Weighted cluster bounds for the t–Jz model on the tetrahelix at n = 1/4

Spin-½ electrons move on an infinite one-dimensional lattice, and the operators c are projected so that no site is doubly occupied. The bonds are of three types:
  α (first neighbours): j–(j+1), with t = 1, Jz = 1.5
  β (second neighbours): j–(j+2), with t = 0.5, Jz = 0.38
  γ (third neighbours): j–(j+3), with t = 0.25, Jz = 0.09
Each site has six bonds.

  H = Σ_bonds [−t T_ij + Jz(Sᶻ_i Sᶻ_j − (1/4) n_i n_j)],

with T_ij = Σ_σ (c†_iσ c_jσ + h.c.), n_i = n_i↑ + n_i↓ and S_i the spin at i. There are n = 1/4 electrons per site, with any magnetization, and e is the ground-state energy per site. How well do clusters of 2 to 10 sites bound e from below?

Bounds are rounded outwards (lower ones down, upper ones up), and a tiny safety margin can shift even round values. Unless stated otherwise, gaps and percentages come from the printed numbers.

Single bonds. Sharing each site's terms equally among its bonds writes H − μ Σ n_i, with μ = −3, as a sum of two-site operators h.
  α, 1 per cell: h = −T_12 + 1.5 Sᶻ_1 Sᶻ_2 − 0.375 n_1 n_2 + 0.5(n_1 + n_2). With N = 0 to 2 electrons the lowest levels are 0, −0.5 and 0.25.
  β, 1 per cell: h = −0.5 T_12 + 0.38 Sᶻ_1 Sᶻ_2 − 0.095 n_1 n_2 + 0.5(n_1 + n_2). The levels are 0, 0 and 0.81.
  γ, 1 per cell: h = −0.25 T_12 + 0.09 Sᶻ_1 Sᶻ_2 − 0.0225 n_1 n_2 + 0.5(n_1 + n_2). The levels are 0, 0.25 and 0.955.
A cell has ⟨Σ n_i⟩ = 0.25, so e ≥ −0.5 + 0 + 0 − 3 × 0.25 = −1.2500.

Upper bounds come from trial states. Uncorrelated sites, filled at random, have energy about −0.0308. A Fermi sea with one fixed spin direction on each site (a net spin of 0.12 per site) gives e ≤ −0.6560. Matrix-product states of bond dimension 16, 40 and 100 give e ≤ −0.7319, −0.7334 and −0.7337. A gap is the distance from a lower bound to −0.7337, relative to the energy −0.0308 + 0.7337 = 0.7029 gained over the uncorrelated sites.

Anderson's clusters. Averaging a ground state over the lattice's symmetries keeps its energy and gives equivalent terms equal means. So if a cluster operator h has the same total coefficient, for each type of term, as one cell of H − μ Σ n_i, then e − 0.25μ = ⟨h⟩, which is at least the lowest level λ of h over all sectors of particle number and Sᶻ. Each bound has its own best μ, and a cluster's means refer to a mixture of the lowest states of h with the right density. The table gives the lower bound on e when each total is shared equally, and when the shares are optimized.
row | sites | shape | bonds | largest sector | equal weights | optimized | gap | seconds
(a) | 0 1 3 | triangle | 1α 1β 1γ | 6 | −0.9234 | −0.8751 | 20% | <0.1
(b) | 0 1 2 3 | complete graph | 3α 2β 1γ | 12 | −0.8765 | −0.8751 | 20% | <0.1
(c) | 0 1 2 3 4 | seven triangles | 4α 3β 2γ | 30 | −0.8288 | −0.8134 | 11% | 0.2
(d) | 0 1 2 3 4 5 | ten triangles | 5α 4β 3γ | 90 | −0.8159 | −0.7945 | 8.6% | 0.3
(e) | 0 1 2 3 4 5 6 | 13 triangles | 6α 5β 4γ | 210 | −0.8151 | −0.7896 | 8.0% | 0.7
(f) | 0 1 2 3 4 5 6 7 | 16 triangles | 7α 6β 5γ | 560 | −0.8191 | −0.7895 | 7.9% | 1
(g) | 0 1 2 3 4 5 6 7 8 | 19 triangles | 8α 7β 6γ | 1680 | −0.7914 | −0.7697 | 5.1% | 4
(h) | 0 1 2 3 4 5 6 7 8 9 | 22 triangles | 9α 8β 7γ | 4200 | −0.7787 | −0.7594 | 3.7% | 18
With equal weights (f) loses to some smaller cluster. Optimized, (g) with 9 sites beats every equal-weight row.

Number the sites as listed, from 1. Row (a) has bonds α 12, β 23, γ 13. Its optimized weights, at μ = −3.5, round to
  h = −T_12 − 0.5 T_23 − 0.25 T_13 + 1.5 Sᶻ_1 Sᶻ_2 + 0.38 Sᶻ_2 Sᶻ_3 + 0.09 Sᶻ_1 Sᶻ_3 − 0.375 n_1 n_2 − 0.095 n_2 n_3 − 0.0225 n_1 n_3 + 1.25 n_1 + 1.5 n_2 + 0.75 n_3.
With 0, 1, 2, … electrons the lowest levels are about 0.000, 0.000, 0.77, 2.56. The proved minimum gives e ≥ −0.0001 − 3.5 × 0.25 = −0.8751.

Row (c) has bonds α 12 23 34 45, β 13 24 35, γ 14 25. Its optimized weights, at μ = −2.26, round to
  h = −1.24(T_12 + T_45)/2 + 0.24(T_23 + T_34)/2 − 0.57(T_13 + T_35)/2 + 0.07 T_24 − 0.25(T_14 + T_25)/2 + 1.13(Sᶻ_1 Sᶻ_2 + Sᶻ_4 Sᶻ_5)/2 + 0.37(Sᶻ_2 Sᶻ_3 + Sᶻ_3 Sᶻ_4)/2 + 0.39(Sᶻ_1 Sᶻ_3 + Sᶻ_3 Sᶻ_5)/2 − 0.01 Sᶻ_2 Sᶻ_4 + 0.09(Sᶻ_1 Sᶻ_4 + Sᶻ_2 Sᶻ_5)/2 − 1.695(n_1 n_2 + n_4 n_5)/2 + 1.32(n_2 n_3 + n_3 n_4)/2 − 0.6(n_1 n_3 + n_3 n_5)/2 + 0.505 n_2 n_4 − 0.0225(n_1 n_4 + n_2 n_5)/2 + 1.64(n_1 + n_5)/2 + 0.56(n_2 + n_4)/2 + 0.06 n_3.
The levels are about 0.00, −0.249, −0.248, −0.07, 0.28, 1.45. The proved minimum gives e ≥ −0.2486 − 2.26 × 0.25 = −0.8136. A separate certificate, not shown, has less rounded coefficients, and its own minimum over all particle numbers gives −0.8134.

Row (d) has bonds α 12 23 34 45 56, β 13 24 35 46, γ 14 25 36. Its optimized weights, at μ = −2.5, round to
  h = −0.67(T_12 + T_56)/2 − 0.28(T_23 + T_45)/2 − 0.05 T_34 − 0.74(T_13 + T_46)/2 + 0.24(T_24 + T_35)/2 − 0.16(T_14 + T_36)/2 − 0.09 T_25 + 0.79(Sᶻ_1 Sᶻ_2 + Sᶻ_5 Sᶻ_6)/2 + 0.53(Sᶻ_2 Sᶻ_3 + Sᶻ_4 Sᶻ_5)/2 + 0.18 Sᶻ_3 Sᶻ_4 + 0.47(Sᶻ_1 Sᶻ_3 + Sᶻ_4 Sᶻ_6)/2 − 0.09(Sᶻ_2 Sᶻ_4 + Sᶻ_3 Sᶻ_5)/2 + 0.08(Sᶻ_1 Sᶻ_4 + Sᶻ_3 Sᶻ_6)/2 + 0.01 Sᶻ_2 Sᶻ_5 − 0.895(n_1 n_2 + n_5 n_6)/2 + 0.13(n_2 n_3 + n_4 n_5)/2 + 0.39 n_3 n_4 − 1.18(n_1 n_3 + n_4 n_6)/2 + 1.085(n_2 n_4 + n_3 n_5)/2 − 0.1125(n_1 n_4 + n_3 n_6)/2 + 0.09 n_2 n_5 + 1.4(n_1 + n_6)/2 + 0.51(n_2 + n_5)/2 + 0.59(n_3 + n_4)/2.
The levels are about 0.00, −0.170, −0.169, −0.03, 0.22, 0.78, 1.70. The proved minimum gives e ≥ −0.1697 − 2.5 × 0.25 = −0.7947. A separate certificate with less rounded coefficients gives −0.7945.

Row (e) has bonds α 12 23 34 45 56 67, β 13 24 35 46 57, γ 14 25 36 47. In its certificate, at μ = −2.64, h is the sum over rows of the coefficient times the average of the operators.
operators | equal share | mean at equal shares (uncertified) | optimized coefficient, rounded
T_ij on α bonds, total −1:
  T_12, T_67 | 1/3 | 0.36 | −0.14
  T_23, T_56 | 1/3 | 0.49 | −0.66
  T_34, T_45 | 1/3 | 0.52 | −0.2
T_ij on β bonds, total −0.5:
  T_13, T_57 | 2/5 | 0.39 | −0.15
  T_24, T_46 | 2/5 | 0.47 | −0.3
  T_35 | 1/5 | 0.49 | −0.05
T_ij on γ bonds, total −0.25:
  T_14, T_47 | 1/2 | 0.38 | −0.43
  T_25, T_36 | 1/2 | 0.45 | 0.18
Sᶻ_i Sᶻ_j on α bonds, total 1.5:
  Sᶻ_1 Sᶻ_2, Sᶻ_6 Sᶻ_7 | 1/3 | −0.003 | 0.48
  Sᶻ_2 Sᶻ_3, Sᶻ_5 Sᶻ_6 | 1/3 | −0.01 | 0.7
  Sᶻ_3 Sᶻ_4, Sᶻ_4 Sᶻ_5 | 1/3 | −0.02 | 0.32
n_i n_j on α bonds, total −0.375:
  n_1 n_2, n_6 n_7 | 1/3 | 0.01 | −0.05
  n_2 n_3, n_5 n_6 | 1/3 | 0.03 | −0.925
  n_3 n_4, n_4 n_5 | 1/3 | 0.06 | 0.6
Sᶻ_i Sᶻ_j on β bonds, total 0.38:
  Sᶻ_1 Sᶻ_3, Sᶻ_5 Sᶻ_7 | 2/5 | −0.005 | 0.19
  Sᶻ_2 Sᶻ_4, Sᶻ_4 Sᶻ_6 | 2/5 | −0.01 | 0.16
  Sᶻ_3 Sᶻ_5 | 1/5 | −0.02 | 0.03
n_i n_j on β bonds, total −0.095:
  n_1 n_3, n_5 n_7 | 2/5 | 0.02 | −0.195
  n_2 n_4, n_4 n_6 | 2/5 | 0.05 | −0.07
  n_3 n_5 | 1/5 | 0.06 | 0.17
Sᶻ_i Sᶻ_j on γ bonds, total 0.09:
  Sᶻ_1 Sᶻ_4, Sᶻ_4 Sᶻ_7 | 1/2 | −0.01 | 0.17
  Sᶻ_2 Sᶻ_5, Sᶻ_3 Sᶻ_6 | 1/2 | −0.01 | −0.08
n_i n_j on γ bonds, total −0.0225:
  n_1 n_4, n_4 n_7 | 1/2 | 0.03 | −0.5225
  n_2 n_5, n_3 n_6 | 1/2 | 0.05 | 0.5
n_i, total 2.64:
  n_1, n_7 | 2/7 | 0.15 | 0.63
  n_2, n_6 | 2/7 | 0.25 | 0.75
  n_3, n_5 | 2/7 | 0.31 | 0.61
  n_4 | 1/7 | 0.33 | 0.65
The levels are about 0.00, −0.130, −0.130, −0.04, 0.14, 0.48, 0.98, 1.84. The proved minimum gives e ≥ −0.1305 − 2.64 × 0.25 = −0.7905. A separate certificate with less rounded coefficients gives −0.7896. Equal weights let ⟨n_4⟩ exceed ⟨n_1⟩ by 0.18, and the optimum brings both to about 0.25.

Reweighting (e) gains 0.0255, or 31% of its gap at equal weights. By the unrounded bounds of separate runs, reweighting only n_i gives 87% of that gain, only n_i n_j gives 76%, only Sᶻ_i Sᶻ_j gives 76% and only T_ij gives 53%. Reweighting all but n_i gives over 99%, all but n_i n_j gives over 99%, all but Sᶻ_i Sᶻ_j gives over 99% and all but T_ij gives 99%.

The gap 0.0559 of (e) splits among the terms of H by the difference of their uncertified means:
term | coefficient per site | mean in the bound | in the best trial state | part of the gap
T_ij on α bonds | −1 | 0.442 | 0.431 | 0.011
T_ij on β bonds | −0.5 | 0.428 | 0.385 | 0.022
T_ij on γ bonds | −0.25 | 0.416 | 0.323 | 0.023
Six smaller terms, not listed, make up −0.00008.

Result: −0.7594 ≤ e ≤ −0.7337, a gap of 3.7%. The lower bound comes from row (h), by a separate certificate that is not shown. The best mean-field energy found, −0.6560, is too high by 0.0777 to 0.1034.